The first gap of a non-separable two-dimensional optical lattice, without searching the zone

An atom in the infinite continuum has H = −(∂x² + ∂y²) + V, of period 2π in each coordinate, with

V = −2 C₁ − 2 C₂ + 2.5 C₃
C₁ = cos x
C₂ = cos y
C₃ = cos x cos y

All quantities are dimensionless, and Eₙ(k) is the nth Bloch level. Bound Δ = min E₂(k) − max E₁(k).

Bounds are rounded outwards (lower ones down, upper ones up). Percentages and bounds on Δ come from the printed numbers.

First compare with separable potentials. For factors in [−1, 1], a product falls short of 1 by at most the sum of their shortfalls, and is at most the mean of their squares. Both bounds are exact at the origin:

−1 + cos x + cos y ≤ C₃ ≤ 1/2 + (1/4) cos 2x + (1/4) cos 2y
V ≥ V₋ = −2.5 + 0.5 cos x + 0.5 cos y
V ≤ V₊ = 1.25 − 2 cos x + 0.625 cos 2x − 2 cos y + 0.625 cos 2y

Their bands are sums of one-dimensional bands, whose edges are periodic or antiperiodic levels. Leaving out the constants:

axis | V₋: band 1 starts above | V₋: band 2 starts above | V₊: band 1 ends below
x | −0.114 | 0.464 | −0.901
y | −0.114 | 0.464 | −0.901

So E₁ ≤ 1.25 − 0.901 − 0.901 = −0.552 and, exciting along x, E₂ ≥ −2.5 + 0.464 − 0.114 = −2.15. These bounds overlap, so they don't decide whether there is a gap.

Next put walls at x, y = ±π. Every Bloch state is allowed by free (Neumann) walls, and every state within hard (Dirichlet) walls obeys any Bloch condition. So at all k, E₂ is at least the second free level N₂, and E₁ at most the first hard level D₁. The box's states separate by parity. Term by term V ≥ −(2×1 + 2×1 + 2.5×1) = −6.5, and subdividing the cell proves V ≥ v = −2.51.

The factor cosⁿ(x/2) vanishes on the walls, and has ⟨−∂x²⟩ = n²/(8n − 4) and ⟨cos hx⟩ = n!²/[(n − h)!(n + h)!]. The product with n = 1 and 2 has kinetic energy 1/4 + 1/3, and ⟨C₁⟩ = 1/2, ⟨C₂⟩ = 2/3 and ⟨C₃⟩ = 1/3. So D₁ ≤ −0.916.

N₂ is the least of the second all-even free level and the other parities' lowest ones.

In large bases of sines and cosines, Ritz's method and a Schur complement, with V ≥ −2.51 on the omitted functions, give:

walls | first function | its energy | lowest level | second level
free | 1 | 0 | [−1.260, −1.259] | [−0.559, −0.558]
free | sin(y/2) | 1.25 | [−0.81351, −0.81350] | –
free | sin(x/2) | 1.25 | [−0.81351, −0.81350] | –
free | sin(x/2) sin(y/2) | 3.125 | [1.059, 1.060] | –
hard | cos(x/2) cos(y/2) | −0.875 | [−1.00130, −1.00129] | –

So N₂ ≥ −0.81351, from the sin(x/2) level, D₁ ≤ −1.00129, and Δ ≥ 0.18778. Conversely, E₂ ≤ −0.81350 at k = (1/2, 0) and E₁ ≥ −1.00130 at (1/2, 1/2), so Δ ≤ 0.18780. Reflected in the walls, a box's states are Bloch states, and here the walls lose nothing within the precision. Smaller bases, with at least one function for each level, fall short of that upper bound on Δ as follows.

kinetic energy up to | free functions | N₂ ≥ | D₁ ≤ | Δ ≥ | relative shortfall | time
1 | 6 | −2.80 | −0.87 | −1.93 | 1128% | 9 ms
2.5 | 13 | −1.08 | −0.96 | −0.12 | 164% | 15 ms
5 | 22 | −0.822 | −0.995 | 0.173 | 7.9% | 8 ms
10 | 39 | −0.81390 | −1.00115 | 0.18725 | 0.29% | 8 ms
20 | 71 | −0.81351 | −1.00129 | 0.18778 | 0.011% | 10 ms

Moving one pair of walls to 0 and 2π gives N₂ ≥ −1.164 and D₁ ≤ −0.81 for x; N₂ ≥ −1.164 and D₁ ≤ −0.81 for y. Each of these fails to separate the bands.